Positive kernels for the spin-1 chain with Heisenberg couplings (1/r)(1/2)^(r − 1) and short-range Ising bonds

Each site n ∈ ℤ has a spin Sₙ of length 1 (ħ = 1), and

H = Σₙ Σᵣ J(r) Sₙ·Sₙ₊ᵣ + Σₙ [0.5 SᶻₙSᶻₙ₊₁],

with J(r) = (1/r)(1/2)^(r − 1) for every r ≥ 1. Bound the ground-state energy per site, e, with no cut-off on the range.

Bounds are rounded outwards (lower ones down, upper ones up), and each term of a lower bound, such as the self-energy, is rounded down. Gaps and percentages come from the printed numbers.

For a block of ℓ adjacent spins with total spin T, let Q(ℓ) = T² ≥ 0. Summed over positions, it holds each pair at distance r < ℓ with weight 2(ℓ − r), and each Sₙ² with weight ℓ. Since J = 1, 1/4, 1/12, 1/32, 1/80, 1/192, … is convex, the numbers a(ℓ) = [J(ℓ − 1) − 2J(ℓ) + J(ℓ + 1)]/2 are positive: a(4) = 1/60, a(5) = 11/1920, a(6) ≈ 0.00216, a(7) ≈ 0.000860, …. Per site, the sum of a(ℓ)Q(ℓ) over ℓ ≥ 4 is ½G(0) Sₙ² + Σᵣ G(r) Sₙ·Sₙ₊ᵣ, where G equals J for r ≥ 3 and continues inwards along a straight line, G(2) = 13/96, G(1) = 3/16 and G(0) = 23/96. G is called a positive kernel because this operator is nonnegative.

Taking that operator out of H leaves J − G = 13/16 at r = 1 and 11/96 at r = 2, the short-range terms, and the self-energy −(23/192) Sₙ² = −23/96. Apart from that constant, this is the sum of the translates of

K = (13/32) (S₁·S₂ + S₂·S₃) + (11/96) S₁·S₃ + (1/4) (Sᶻ₁Sᶻ₂ + Sᶻ₂Sᶻ₃),

and so at least K's lowest level per site. The sectors of K begin at −1.261 for total Sᶻ = 0 (7 states), −1.4599 for ±1 (6), −0.219 for ±2 (3) and 137/96 ≈ 1.427 for ±3 (1). So e ≥ −1.4599 − 0.2396 = −1.6995.

A matrix-product state of bond dimension 24, with blocks of over 49 spins bounded piecewise by Cauchy–Schwarz, gives e ≤ −1.566. It has ⟨Q(4)⟩ = 1.88, ⟨Q(5)⟩ = 2.81, ⟨Q(6)⟩ = 2.37, ⟨Q(7)⟩ = 3.29 and ⟨Q(12)⟩ = 3.83. Its Σ a(ℓ)⟨Q(ℓ)⟩ over 4 ≤ ℓ ≤ 49 is 0.057, which is 43% of the gap from −1.566 down to −1.6995.

Using only blocks with ℓ ≥ 6 gives G(0), …, G(4) ≈ 0.0490, 0.0417, 0.0344, 0.0271, 0.01979, so J − G ≈ 0.9583, 0.2156, 0.0562, 0.0115. Sharing each remaining term unevenly among its copies on five spins gives

K = 0.1 S₁·S₂ + 0.4 S₂·S₃ + 0.3583 S₃·S₄ + 0.1 S₄·S₅ + 0.2156 S₂·S₄ + 0.0281 S₁·S₄ + 0.0281 S₂·S₅ + 0.0115 S₁·S₅ − 0.05 Sᶻ₁Sᶻ₂ + 0.3 Sᶻ₂Sᶻ₃ + 0.3 Sᶻ₃Sᶻ₄ − 0.05 Sᶻ₄Sᶻ₅.

The lowest sectors of K begin at −1.534 for total Sᶻ = 0, −1.5528 for ±1, −1.346 for ±2 and −1.215 for ±3. So e ≥ −1.5528 − 0.0490 (self-energy) − 0.0004 (rounding of the couplings) = −1.6022.

Below, couplings that fit in a cluster are bounded by minimizing over density matrices with equal left and right marginals. The longer ones are each set to their least value, −2 J(r), or absorbed in a kernel that equals J at those distances. It is the straight line, or an optimized one that may hold any squares of weighted sums of 25 adjacent spins. A gap is the distance to −1.566 as a fraction of |e| ≈ 1.566.

spins | ΣJ beyond the cluster | bond by bond | gap | straight line | gap | optimized | gap | its time
3 | 0.14 | −1.844 | 18% | −1.676 | 7.0% | −1.660 | 6.0% | 0.06 s
4 | 0.053 | −1.785 | 14% | −1.656 | 5.7% | −1.643 | 4.9% | 0.1 s
5 | 0.022 | −1.623 | 3.6% | −1.596 | 1.9% | −1.593 | 1.7% | 0.3 s

Altogether −1.593 ≤ e ≤ −1.566. The lower bound comes from the table's optimized entry for five spins, by a separate certificate that is not printed. On five spins the optimized kernel leaves a gap of 0.027, 2.1 times smaller than the 0.057 from bounding far bonds one by one. The kernels there, and the uncertified means of Sₙ·Sₙ₊ᵣ, are:

r | J | straight-line G | optimized G | mean with the optimized G | in the trial state
0 | – | 0.049 | 0.035 | – | –
1 | 1.0 | 0.042 | 0.029 | −1.376 | −1.341
2 | 0.25 | 0.034 | 0.023 | 0.867 | 0.856
3 | 0.083 | 0.027 | 0.020 | −0.810 | −0.751
4 | 0.031 | 0.020 | 0.017 | 0.851 | 0.702